Γ₈⊗t₂ Jahn–Teller model: second level of a sector

An electronic quartet is coupled to three degenerate vibrations aᵢ through Hermitian 4×4 matrices with ΓᵢΓₖ + ΓₖΓᵢ = 2δᵢₖ. Their number of quanta, N = Σaᵢ†aᵢ, has no cut-off, and in units of one quantum
H = N + 0.8ΣᵢΓᵢ(aᵢ + aᵢ†).
Enclose the second-lowest eigenvalue E among the states that H connects to a state with no quanta.

Bounds are rounded outwards (lower ones down, upper ones up). Gaps come from the printed numbers.

With A = ΣΓᵢaᵢ, anticommutation gives AA† + A†A = 2N + 3. So repeated A† generates a chain from N = 0, along which A†A takes the values 0, 3, 2, 5, 4, …. In this chain d(n) = ⟨n|H|n⟩ and β(n) = ⟨n−1|H|n⟩², counting sites from 0.
d(2j) = 2j, β(2j) = 0.64(2j).
d(2j+1) = 2j + 1, β(2j+1) = 0.64(2j+3).
Thus d = 0, 1, 2, 3, 4, 5, 6, 7, … and β = 0, 1.92, 1.28, 3.2, 2.56, 4.48, 3.84, 5.76, ….

For any weight q > 0, a link can lower the energy by at most qψ(n)² + (β/q)ψ(n−1)², by a completed square. So H ≥ diag R, with R(n) = d(n) − q(n) − β(n+1)/q(n+1) and q(0) = 0. For the tail, q(2j) = 0.5(2j) and q(2j+1) = 0.5(2j+3) give
R(2j) = 2j − 0.5(2j) − 1.28 = j − 1.28,
R(2j+1) = 2j + 1 − 0.5(2j+3) − 1.28 = j − 1.78.
Beyond site 8, R(n) ≥ R(9) = 2.22 ≥ x = 0.179, so there the pivots of H − x, eliminated inwards by p(n) = d(n) − x − β(n+1)/p(n+1), are at least q(n). From q(9) = 5.5, rounding down:
p(8): 7.821 − 7.04/5.5 → 6.541
p(7): 6.821 − 5.12/6.541 → 6.038
p(6): 5.821 − 5.76/6.038 → 4.867
p(5): 4.821 − 3.84/4.867 → 4.032
p(4): 3.821 − 4.48/4.032 → 2.709
p(3): 2.821 − 2.56/2.709 → 1.876
p(2): 1.821 − 3.2/1.876 → 0.115
p(1): 0.821 − 1.28/0.115 → −10.31
p(0): −0.179 + 1.92/10.31 → 0.007
With one negative pivot, Sylvester's law of inertia allows at most one level below x, so E ≥ 0.179.

Cutting the chain after site 8 can only raise each level (Ritz). At x = 0.182, rounding up:
p(8): 7.818 → 7.818
p(7): 6.818 − 5.12/7.818 → 6.164
p(6): 5.818 − 5.76/6.164 → 4.884
p(5): 4.818 − 3.84/4.884 → 4.032
p(4): 3.818 − 4.48/4.032 → 2.707
p(3): 2.818 − 2.56/2.707 → 1.873
p(2): 1.818 − 3.2/1.873 → 0.11
p(1): 0.818 − 1.28/0.11 → −10.818
p(0): −0.182 + 1.92/10.818 → −0.004
Two are negative, so E < 0.182.

Likewise, with more digits and enough sites to converge, for levels 1 to 3:
level | uncoupled | lower | upper
1 | 0 | −1.1823 | −1.1822
2 | 1 | 0.1806 | 0.1807
3 | 2 | 1.4922 | 1.4923
Levels 2 and 3 stay at least 1.31 apart.

Levels 1 to 3 have the mean spacing D ≈ 1.34. Each row is a separate certificate, whose pivots keep more digits than the worked ones.
last site kept | lower (pivots) | upper (chain cut there) | gap/D | time
1 | −0.78 (tail) | 1.98 | 2.1 | 4 ms
2 | −0.78 (tail) | 1.16 | 1.4 | 3 ms
4 | 0.16 | 0.28 | 0.090 | 4 ms
6 | 0.1788 | 0.1844 | 0.0042 | 5 ms
9 | 0.180634 | 0.180646 | 9.0e-6 | 4 ms
11 | 0.180640060 | 0.180640131 | 5.3e-8 | 4 ms
(tail): set by the least R further out.

The uncertified eigenvector's largest weights are 34% on site 2, 31% on site 3 and 20% on site 0, with ⟨N⟩ ≈ 2.25.